Interpolating in the repulsion: masses 2, 1 and ∞ and charges −1, −1.1 and 4/3

In the 3D continuum (ħ = 1), three particles with masses 2, 1 and ∞ and charges −1, −1.1 and 4/3 have
H = p₁²/4 + p₂²/2 + 1.1/r₁₂ − 4/(3r₁₃) − 22/(15r₂₃).
E is the bottom of the spectrum, with particle 3 fixed.

Final and intermediate bounds are rounded outwards (lower ones down, upper ones up), with their coefficients rounded in the safe direction. Gaps come from the printed bounds.

1. Bazley's bound. Without 1.1/r₁₂ the ground state is exp(−8r₁₃/3 − 22r₂₃/15), at −16/9 − 242/225 = −214/75, and the next level is 121/150 higher. That alone gives E ≥ −2.8534. The bare ground state has ⟨r₁₂⟩ = 3/(16/3) + 3/(44/15) − (3·(8/3)² + 7·(8/3)·(22/15) + 3·(22/15)²)/(2·(62/15)³) ≤ 1.195, so by Cauchy–Schwarz 1.1/r₁₂ is at least 1.1/1.195 times its projector. That lifts this one state and leaves the next level where it is.
E ≥ −214/75 + min(1.1/1.195, 121/150) = −307/150 ≥ −2.0467. Let E(c) be the energy with c/r₁₂ as the repulsion. The same value −307/150 already bounds E(0.964), since (121/150)·1.195 ≤ 0.964, so the rest of the repulsion has gone unused.

2. A coupling at which nothing binds. Below the threshold, the deeper atom's energy, E(c) would be an eigenvalue (HVZ theorem), with an eigenfunction ψ. Following Lieb, take the inner product of its equation with r₁₃ψ. The p₁² term is positive by Hardy's inequality, particle 2's atom minus E(c) is positive, and particle 1's attraction gives minus its coupling. Adding the same for r₂₃ψ, c⟨(r₁₃ + r₂₃)/r₁₂⟩ is less than the sum of the attractive couplings, and it is at least c by the triangle inequality. At c = 4/3 + 22/15 = 2.8 no eigenvalue can lie below the threshold, so E(2.8) = −16/9.

3. Chords. E(c) is an infimum of linear functions, so it lies above its chords. More is true: after the best dilation a state has √(−⟨H⟩) = (net attraction)/(2√(kinetic energy)), which is linear in c, so their supremum √(−E) is convex and lies below its chords.
On the chord from c = 0 to 2.8, E = E(1.1) gives the far end the weight 1.1/2.8 = 11/28:
E ≥ −(17/28)·(214/75) − (11/28)·(16/9) = −7657/3150 ≥ −2.4308,
E ≥ −((17/28)·√(214/75) + (11/28)·√(16/9))² ≥ −2.4006.
On the chord from c = 0.964 to 2.8, E = E(1.1) gives the far end the weight (1.1 − 0.964)/(2.8 − 0.964) = 2/27:
E ≥ −(25/27)·(307/150) − (2/27)·(16/9) = −985/486 ≥ −2.0268,
E ≥ −((25/27)·√(307/150) + (2/27)·√(16/9))² ≥ −2.0261.

4. A trial state. Any state's mean energy bounds E from above. Put r₁₂ = x + y, r₁₃ = x + z, r₂₃ = y + z, with volume r₁₂r₁₃r₂₃ dx dy dz. For the weight exp(−αx − βy − γz), let Π = αβγ. In units of 1/Π³, the overlap (the integral of 1) is 2(α + β + γ)(αβ + αγ + βγ) − 4Π, and the integral of 1/r₁₂ is 2α²β² + (α + β + γ)Π. By parts, ψ = e^(−F) has ⟨p²⟩ = ⟨∇²F⟩/2. Between two exponentials with exponents a, b and a′, b′ at a particle, its p² gives (a + b)(a′ + b′) − (ab′ + a′b)(1 − cos θ), with θ the angle there, and the integral of 1 − cos θ₁ is 4α²(β + γ). Take ψ = φ + χ, with φ = exp(−6r₁₃ − r₂₃) and χ = exp(2r₁₂ − 6r₁₃ − 5r₂₃).
φ² has (α, β, γ) = (12, 2, 14), Π = 336 and overlap 2·28·220 − 4·336 = 10976. 1/r₁₂ gives 2·24² + 9408 = 10560, 1/r₁₃ gives 2·168² + 9408 = 65856 and 1/r₂₃ gives 2·28² + 9408 = 10976.
Then p₁² gives 6·65856 = 395136 and p₂² gives 10976. The kinetic energy is (1/4)·395136 + (1/2)·10976 = 104272 and the net attraction is −1.1·10560 + (4/3)·65856 + (22/15)·10976 = 1384352/15.
φχ has (α, β, γ) = (10, 4, 18), Π = 720 and overlap 2·32·292 − 4·720 = 15808. 1/r₁₂ gives 2·40² + 23040 = 26240, 1/r₁₃ gives 2·180² + 23040 = 87840 and 1/r₂₃ gives 2·72² + 23040 = 33408. The three 1 − cos θ give 8800, 1792 and 18144.
Then p₁² gives 24·15808 + 12·8800 = 484992 and p₂² gives 3·15808 + 2·1792 = 51008. The kinetic energy is (1/4)·484992 + (1/2)·51008 = 146752 and the net attraction is −1.1·26240 + (4/3)·87840 + (22/15)·33408 = 137254.4.
χ² has (α, β, γ) = (8, 6, 22), Π = 1056 and overlap 2·36·356 − 4·1056 = 21408. 1/r₁₂ gives 2·48² + 38016 = 42624, 1/r₁₃ gives 2·176² + 38016 = 99968 and 1/r₂₃ gives 2·132² + 38016 = 72864.
Then p₁² gives −2·42624 + 6·99968 = 514560 and p₂² gives −2·42624 + 5·72864 = 279072. The kinetic energy is (1/4)·514560 + (1/2)·279072 = 268176 and the net attraction is −1.1·42624 + (4/3)·99968 + (22/15)·72864 = 2899072/15.
Relative to φ², the other two have the weights 2·(7/15)³ ≈ 0.203259259 and (7/22)³ ≈ 0.0322126221. The sums are about 14878.730 for the norm, 142739.35 for the kinetic energy and 126414.14 for the attraction.
Multiplying the exponents by λ gives ⟨H⟩ ≤ 9.59352λ² − 8.49629λ. At λ ≈ 0.4428, E ≤ −8.49629²/(4·9.59352) ≤ −1.8811.

Result: −2.0261 ≤ E ≤ −1.8811. Relative to the threshold's magnitude, 16/9, the gaps are 54.7% (no repulsion), 9.3% (Bazley), 30.9% (chord from 0), 29.2% (its square-root form), 8.2% (chord from 0.964) and 8.2% (square-root chord from 0.964). A large basis gives −1.8847 (uncertified), 0.1414 above the lower bound and 0.0036 below the upper. The last particle's binding energy is between 0.1033 and 0.2484.

Second case. Three particles with masses 2, 1 and ∞ and charges −1, −1.2 and 4/3 have
H = p₁²/4 + p₂²/2 + 1.2/r₁₂ − 4/(3r₁₃) − 1.6/r₂₃.

1. Bazley's bound. Without 1.2/r₁₂ the ground state is exp(−8r₁₃/3 − 1.6r₂₃), at −16/9 − 1.28 = −688/225, and the next level is 0.96 higher. That alone gives E ≥ −3.0578. The bare ground state has ⟨r₁₂⟩ = 3/(16/3) + 3/3.2 − (3·(8/3)² + 7·(8/3)·1.6 + 3·1.6²)/(2·(64/15)³) ≤ 1.121, so by Cauchy–Schwarz 1.2/r₁₂ is at least 1.2/1.121 times its projector.
E ≥ −688/225 + min(1.2/1.121, 0.96) = −472/225 ≥ −2.0978. The same value −472/225 already bounds E(1.08), since 0.96·1.121 ≤ 1.08, so the rest of the repulsion has gone unused.

2. A coupling at which nothing binds. At c = 4/3 + 1.6 = 44/15 no eigenvalue can lie below the threshold, so E(44/15) = −16/9.

3. Chords.
On the chord from c = 0 to 44/15, E = E(1.2) gives the far end the weight 1.2/(44/15) = 9/22:
E ≥ −(13/22)·(688/225) − (9/22)·(16/9) = −6272/2475 ≥ −2.5342,
E ≥ −((13/22)·√(688/225) + (9/22)·√(16/9))² ≥ −2.4925.
On the chord from c = 1.08 to 44/15, E = E(1.2) gives the far end the weight (1.2 − 1.08)/(44/15 − 1.08) = 9/139:
E ≥ −(130/139)·(472/225) − (9/139)·(16/9) ≥ −2.0771,
E ≥ −((130/139)·√(472/225) + (9/139)·√(16/9))² ≥ −2.0763.

4. A trial state. Take ψ = φ + 0.9χ, with φ = exp(−10r₁₃ − 2r₂₃) and χ = exp(3r₁₂ − 9r₁₃ − 8r₂₃).
φ² has (α, β, γ) = (20, 4, 24), Π = 1920 and overlap 2·48·656 − 4·1920 = 55296. 1/r₁₂ gives 2·80² + 92160 = 104960, 1/r₁₃ gives 2·480² + 92160 = 552960 and 1/r₂₃ gives 2·96² + 92160 = 110592.
Then p₁² gives 10·552960 = 5529600 and p₂² gives 2·110592 = 221184. The kinetic energy is (1/4)·5529600 + (1/2)·221184 = 1492992 and the net attraction is −1.2·104960 + (4/3)·552960 + 1.6·110592 = 788275.2.
φχ has (α, β, γ) = (16, 7, 29), Π = 3248 and overlap 2·52·779 − 4·3248 = 68024. 1/r₁₂ gives 2·112² + 168896 = 193984, 1/r₁₃ gives 2·464² + 168896 = 599488 and 1/r₂₃ gives 2·203² + 168896 = 251314. The three 1 − cos θ give 36864, 8820 and 77372.
Then p₁² gives 60·68024 + 30·36864 = 5187360 and p₂² gives 10·68024 + 6·8820 = 733160. The kinetic energy is (1/4)·5187360 + (1/2)·733160 = 1663420 and the net attraction is −1.2·193984 + (4/3)·599488 + 1.6·251314 = 14529584/15.
χ² has (α, β, γ) = (12, 10, 34), Π = 4080 and overlap 2·56·868 − 4·4080 = 80896. 1/r₁₂ gives 2·120² + 228480 = 257280, 1/r₁₃ gives 2·408² + 228480 = 561408 and 1/r₂₃ gives 2·340² + 228480 = 459680.
Then p₁² gives −3·257280 + 9·561408 = 4280832 and p₂² gives −3·257280 + 8·459680 = 2905600. The kinetic energy is (1/4)·4280832 + (1/2)·2905600 = 2523008 and the net attraction is −1.2·257280 + (4/3)·561408 + 1.6·459680 = 1175296.
Relative to φ², the other two have the weights 1.8·(120/203)³ ≈ 0.3718160 and 0.81·(8/17)³ ≈ 0.08441278. The sums are about 87417.1 for the norm, 2324450 for the kinetic energy and 1247640 for the attraction.
Multiplying the exponents by λ gives ⟨H⟩ ≤ 26.5904λ² − 14.2722λ. At λ ≈ 0.2684, E ≤ −14.2722²/(4·26.5904) ≤ −1.9151.

Result: −2.0763 ≤ E ≤ −1.9151. Relative to the threshold's magnitude, 16/9, the gaps are 64.3% (no repulsion), 10.3% (Bazley), 34.8% (chord from 0), 32.5% (its square-root form), 9.1% (chord from 1.08) and 9.1% (square-root chord from 1.08). A large basis gives −1.9200 (uncertified). The last particle's binding energy is between 0.1373 and 0.2986.